E⊗e Jahn–Teller model with spin–orbit splitting and split frequencies: sixth level of a sector

A doublet (σz = ±1, σ₊ = σ₋† = |↑⟩⟨↓|) couples to the two circular components a and b of an untruncated vibration. In units of a's quantum,
H = a†a + 0.75b†b + 0.1σz + 1.5(aσ₊ + a†σ₋) + 1.5(b†σ₊ + bσ₋).
Enclose the sixth-lowest eigenvalue E among the states that H connects to |0,1,↓⟩ (no quanta in a, one in b).

Bounds are rounded outwards (lower ones down, upper ones up). Gaps come from the printed numbers.

aσ₊ annihilates |0,1,↓⟩, and b†σ₊ and a†σ₋ alternately generate |0,1,↓⟩, |0,2,↑⟩, |1,2,↓⟩, |1,3,↑⟩, |2,3,↓⟩, …. In this chain d(n) = ⟨n|H|n⟩ and β(n) = ⟨n−1|H|n⟩², counting sites from 0.
|j,j+1,↓⟩: d(2j) = j + 0.75(j+1) − 0.1 = 1.75j + 0.65, β(2j) = 2.25j.
|j,j+2,↑⟩: d(2j+1) = j + 0.75(j+2) + 0.1 = 1.75j + 1.6, β(2j+1) = 2.25(j+2).
Thus d = 0.65, 1.6, 2.4, 3.35, 4.15, 5.1, 5.9, 6.85, … and β = 0, 4.5, 2.25, 6.75, 4.5, 9, 6.75, 11.25, ….

For any weight q > 0, a link can lower the energy by at most qψ(n)² + (β/q)ψ(n−1)², by a completed square. So H ≥ diag R, with R(n) = d(n) − q(n) − β(n+1)/q(n+1) and q(0) = 0. For the tail, q(2j) = 0.75j and q(2j+1) = 0.625(j+2) give
R(2j) = 1.75j + 0.65 − 0.75j − 3.6 = j − 2.95,
R(2j+1) = 1.75j + 1.6 − 0.625(j+2) − 3 = 1.125j − 2.65.
Beyond site 18, R(n) ≥ R(20) = 7.05 ≥ x = 3.643, so there the pivots of H − x, eliminated inwards by p(n) = d(n) − x − β(n+1)/p(n+1), are at least q(n). From q(19) = 6.875, rounding down:
p(18): 12.757 − 24.75/6.875 → 9.157
p(17): 11.957 − 20.25/9.157 → 9.745
p(16): 11.007 − 22.5/9.745 → 8.698
p(15): 10.207 − 18/8.698 → 8.137
p(14): 9.257 − 20.25/8.137 → 6.768
p(13): 8.457 − 15.75/6.768 → 6.129
p(12): 7.507 − 18/6.129 → 4.57
p(11): 6.707 − 13.5/4.57 → 3.752
p(10): 5.757 − 15.75/3.752 → 1.559
p(9): 4.957 − 11.25/1.559 → −2.26
p(8): 4.007 + 13.5/2.26 → 9.98
p(7): 3.207 − 9/9.98 → 2.305
p(6): 2.257 − 11.25/2.305 → −2.624
p(5): 1.457 + 6.75/2.624 → 4.029
p(4): 0.507 − 9/4.029 → −1.727
p(3): −0.293 + 4.5/1.727 → 2.312
p(2): −1.243 − 6.75/2.312 → −4.163
p(1): −2.043 + 2.25/4.163 → −1.503
p(0): −2.993 + 4.5/1.503 → 0.001
With five negative pivots, Sylvester's law of inertia allows at most five levels below x, so E ≥ 3.643.

Cutting the chain after site 18 can only raise each level (Ritz). At x = 3.645, rounding up:
p(18): 12.755 → 12.755
p(17): 11.955 − 20.25/12.755 → 10.368
p(16): 11.005 − 22.5/10.368 → 8.835
p(15): 10.205 − 18/8.835 → 8.168
p(14): 9.255 − 20.25/8.168 → 6.776
p(13): 8.455 − 15.75/6.776 → 6.131
p(12): 7.505 − 18/6.131 → 4.57
p(11): 6.705 − 13.5/4.57 → 3.751
p(10): 5.755 − 15.75/3.751 → 1.557
p(9): 4.955 − 11.25/1.557 → −2.27
p(8): 4.005 + 13.5/2.27 → 9.953
p(7): 3.205 − 9/9.953 → 2.301
p(6): 2.255 − 11.25/2.301 → −2.634
p(5): 1.455 + 6.75/2.634 → 4.018
p(4): 0.505 − 9/4.018 → −1.734
p(3): −0.295 + 4.5/1.734 → 2.301
p(2): −1.245 − 6.75/2.301 → −4.178
p(1): −2.045 + 2.25/4.178 → −1.506
p(0): −2.995 + 4.5/1.506 → −0.006
Six are negative, so E < 3.645.

Likewise, with more digits and enough sites to converge, for levels 1 to 7:
level | uncoupled | lower | upper
1 | 0.65 | −1.5253 | −1.5252
2 | 1.6 | −0.4031 | −0.4030
3 | 2.4 | 0.7783 | 0.7784
4 | 3.35 | 1.9877 | 1.9878
5 | 4.15 | 3.0806 | 3.0807
6 | 5.1 | 3.6435 | 3.6436
7 | 5.9 | 4.6436 | 4.6437
Levels 5 and 6 stay at least 0.562 apart.

Levels 5 to 7 have the mean spacing D ≈ 0.782. Each row is a separate certificate, whose pivots keep more digits than the worked ones.
last site kept | lower (pivots) | upper (chain cut there) | gap/D | time
5 | 0.05 (tail) | 8.25 | 10 | 3 ms
7 | 1.05 (tail) | 5.80 | 6.1 | 3 ms
10 | 2.97 (tail) | 4.16 | 1.5 | 4 ms
14 | 3.628 | 3.660 | 0.041 | 3 ms
18 | 3.643528 | 3.643628 | 1.3e-4 | 5 ms
22 | 3.643580490 | 3.643580535 | 5.8e-8 | 4 ms
(tail): set by the least R further out.

The uncertified eigenvector's largest weights are 26.7% on |0,2,↑⟩, 13.4% on |0,1,↓⟩ and 9.4% on |5,7,↑⟩, with ⟨a†a⟩ ≈ 2.24, ⟨b†b⟩ ≈ 3.81 and ⟨σz⟩ ≈ 0.135.